Inner projections for two electrons on a sphere around a magnetic monopole

Two electrons on a sphere that is pierced evenly by six flux quanta have H = ½(π₁² + π₂²) + V, with V = 8/r along the chord r, for unit radius. For a radius of 8 bohr the energy is E/64 hartree. The π are kinetic momenta, every Landau level is kept, and there is no Zeeman term. E is the lowest level with total angular momentum 0, whose states are spatially symmetric.

Bounds are rounded outwards (lower ones down, upper ones up). Gaps come from the printed numbers.

Write the state as f(r) times the free state in the lowest Landau level. On f, H = 3 + K + V, and means ⟨…⟩ have the weight r¹³ on [0, 2]. Here Krᵏ = ¼k(k + 14) rᵏ − k(k + 12) rᵏ⁻², so Kr = −13/r + (15/4)r and Kr² = −28 + 8r². Its levels are 0, 8, 18, … ⟨Krᵏ⟩ = 0 and ⟨r⟩ = 28/15 give ⟨r⁻¹⟩ = 7/13, ⟨r²⟩ = 7/2, ⟨r³⟩ = 112/17, ⟨r⁴⟩ = 112/9 and ⟨r⁵⟩ = 448/19.

Schwarz's inequality gives V ≥ |g⟩⟨g|/⟨g²/V⟩ for any g. Choosing g = (K − ε)f makes this weaker repulsion solvable: it lifts as many of K's levels above ε as the quadratic form G = ⟨fg⟩ + ⟨g²/V⟩ has negative directions. Try f = 1 + (8/13)r, with Kf = −8/r + (30/13)r and 1/V = r/8:
⟨f²⟩ = ⟨1 + (16/13)r + (64/169)r²⟩ = 1 + 448/195 + 224/169 = 11719/2535
⟨f Kf⟩ = ⟨−8/r − 64/13 + (30/13)r + (240/169)r²⟩ = −56/13 − 64/13 + 56/13 + 840/169 = 8/169
⟨rf²⟩ = ⟨r + (16/13)r² + (64/169)r³⟩ = 28/15 + 56/13 + 7168/2873 = 373604/43095
⟨rf Kf⟩ = ⟨−8 − (64/13)r + (30/13)r² + (240/169)r³⟩ = −8 − 1792/195 + 105/13 + 26880/2873 = 10483/43095
⟨r(Kf)²⟩ = ⟨64/r − (480/13)r + (900/169)r³⟩ = 448/13 − 896/13 + 100800/2873 = 1792/2873.
So G ≈ 0.12530 − 4.6837ε + 1.0837ε², negative from 0.027 to 4.295. Hence E − 3 ≥ 4.295. This f has the exact cusp, so (K + V)f = 64/13 + (30/13)r, with mean 4.29525 and variance 0.000379. Temple's bound with the free level 8 is 4.295.

At ε = 4.295, one level must be lifted:
f = 1 + 0.63r + 0.013r²
g = −8.19/r − 4.659 − 0.34335r + 0.048165r²
⟨fg⟩ ≈ ⟨−8.19/r − 9.8187 − 3.38499r − 0.2287125r² + 0.0258804r³ + 0.000626145r⁴⟩ ≈ −21.16954
⟨g²/V⟩ ≈ ⟨8.384513/r + 9.539303 + 3.416294r + 0.3012991r² − 0.04136403r³ − 0.004134363r⁴ + 0.0002899834r⁵⟩ ≈ 21.16854.
G ≈ −0.00100 < 0, so E − 3 ≥ 4.295. Bazley's projection on 1, 2, 4 and 8 of K's eigenfunctions gives 4.2857, 4.29498, 4.2952011 and 4.295202867.

Building f from the first n of 1, r, r², …, with Rayleigh–Ritz in the same, encloses E − 3. Gaps are relative to V's shift of this level, about 4.30.
n | lower | upper | gap | time
2 | 4.2952017 | 4.2952034 | 4.0×10⁻⁵% | 8 ms
3 | 4.2952028695 | 4.2952028716 | 4.9×10⁻⁸% | 9 ms
So 7.2952028695 ≤ E ≤ 7.2952028716.